Effective mass along ∇x from the ground state's density, in an oblique lattice with plane group p2

In the infinite continuum, H = −∇² + (∇²√ρ)/√ρ has ground state √ρ, where

ρ = 1 − 0.4 C₁ + 0.4 C₂ − 0.15 C₃
C₁ = cos x
C₂ = cos y
C₃ = cos(x − y)

The coordinates are the phases of the reciprocal basis vectors, in which ∇² = ∂x² + 0.5∂x∂y + 1.5∂y². For small k along ∇x the lowest band is φ|k|². Bound φ = m/m*, which is also a mean-field condensate's superfluid fraction at this density.

Bounds are rounded outwards (lower ones down, upper ones up). Percentages come from the printed numbers.

For periodic u, the state √ρ exp(iκ(x + u)) has energy κ²J, where J = ⟨ρ|∇(x + u)|²⟩ is a mean over the cell. The best u is exact to order κ², so φ = min J. Subdivision and a term-by-term estimate prove 0.34 ≤ ρ ≤ 1.95, so φ ≥ 0.34. By Cauchy–Schwarz, any conserved current also gives a lower bound. A uniform one gives φ ≥ 1/⟨1/ρ⟩ ≥ 0.83. At fixed x, ρ averages to 1 − 0.4 cos x, so the best u(x) gives the harmonic mean of that, φ ≤ 0.917.

Any u has a residual r = ∇·ρ∇(x + u), and correcting it would lower J by exactly ⟨r (−∇·ρ∇)⁻¹ r⟩. Replacing ρ there by its extremes puts the minimum between J − R/0.34 and J − R/1.95, where R = ⟨r (−∇²)⁻¹ r⟩. These nine waves are needed, with −∇²f = tf:

wave | t | mean square
f₁ = sin x | 1 | 1/2
f₂ = sin y | 1.5 | 1/2
f₃ = sin(x − y) | 2 | 1/2
f₄ = sin(x + y) | 3 | 1/2
f₅ = sin 2x | 4 | 1/2
f₆ = sin(2x − y) | 4.5 | 1/2
f₇ = sin(x − 2y) | 6 | 1/2
f₈ = sin 2y | 6 | 1/2
f₉ = sin(2x − 2y) | 8 | 1/2

∇x·∇C₁ = −f₁, ∇x·∇C₂ = −0.25 f₂ and ∇x·∇C₃ = −0.75 f₃. So u = 0 has r = 0.4 f₁ − 0.1 f₂ + 0.1125 f₃ and R = 0.4²×(1/2)/1 + 0.1²×(1/2)/1.5 + 0.1125²×(1/2)/2 ≈ 0.08650, giving 0.745 ≤ φ ≤ 0.956, which gains nothing from below. Next vary u in f₁, f₂ and f₃.

−∇·(C₁∇f₁) = f₅
−∇·(C₂∇f₁) = (3/8) f₃ + (5/8) f₄
−∇·(C₃∇f₁) = (1/8) f₂ + (7/8) f₆
−∇·(C₁∇f₂) = −(5/8) f₃ + (7/8) f₄
−∇·(C₂∇f₂) = (3/2) f₈
−∇·(C₃∇f₂) = (1/8) f₁ − (11/8) f₇
−∇·(C₁∇f₃) = −(5/8) f₂ + (11/8) f₆
−∇·(C₂∇f₃) = (3/8) f₁ + (13/8) f₇
−∇·(C₃∇f₃) = 2 f₉

With coefficients c₁, c₂ and c₃, J = 1 − 0.4 c₁ + 0.1 c₂ − 0.1125 c₃ + 0.5 c₁² − 0.01875 c₁c₂ + 0.15 c₁c₃ + 0.75 c₂² + 0.25 c₂c₃ + c₃². Near its minimum, u = 0.39 f₁ − 0.07 f₂ + 0.04 f₃ has J ≈ 0.9160 and
r = 0.0026875 f₁ + 0.0023125 f₂ − 0.0085 f₃ − 0.122 f₄ + 0.156 f₅ + 0.0731875 f₆ − 0.0115625 f₇ + 0.042 f₈ + 0.012 f₉.
Then R ≈ 0.00631 (its largest parts being 48% from f₅, 39% from f₄ and 9.4% from f₆), so 0.897 ≤ φ ≤ 0.913. The best u has the symmetry of ∇x·∇ρ, and all such waves up to a cutoff give:

symmetrized waves in u | J ≤ | φ ≥ | φ ≤ | width/(1 − φ) | time
3 with t ≤ 2 | 0.916 | 0.897 | 0.913 | 18% | 6 ms
8 with t ≤ 6 | 0.9099 | 0.9078 | 0.9096 | 2.0% | 0.9 ms
18 with t ≤ 13.5 | 0.909133 | 0.909065 | 0.909121 | 0.062% | 0.8 ms
40 with t ≤ 31 | 0.9091050 | 0.9091036 | 0.9091048 | 0.0013% | 0.8 ms

So 1.0999831 ≤ m*/m ≤ 1.0999847. Second order in ρ − 1 gives 1 − 0.08650, which is provably too high, by about 4.8% of 1 − φ. Along ∇y, φ lies in [0.9079, 0.9080], so that direction is heavier.

Changing the modulation gives:

ρ | second order | certified φ
1 − 0.2 C₁ + 0.2 C₂ − 0.075 C₃ | 0.9784 | [0.9783, 0.9784]
1 + 0.2 C₁ − 0.2 C₂ + 0.075 C₃ | 0.9784 | [0.9774, 0.9775]
1 + 0.4 C₂ − 0.15 C₃ | 0.9935 | [0.9932, 0.9933]
1 − 0.4 C₁ − 0.15 C₃ | 0.9168 | [0.9123, 0.9124]
1 − 0.4 C₁ + 0.4 C₂ | 0.9167 | [0.9083, 0.9084]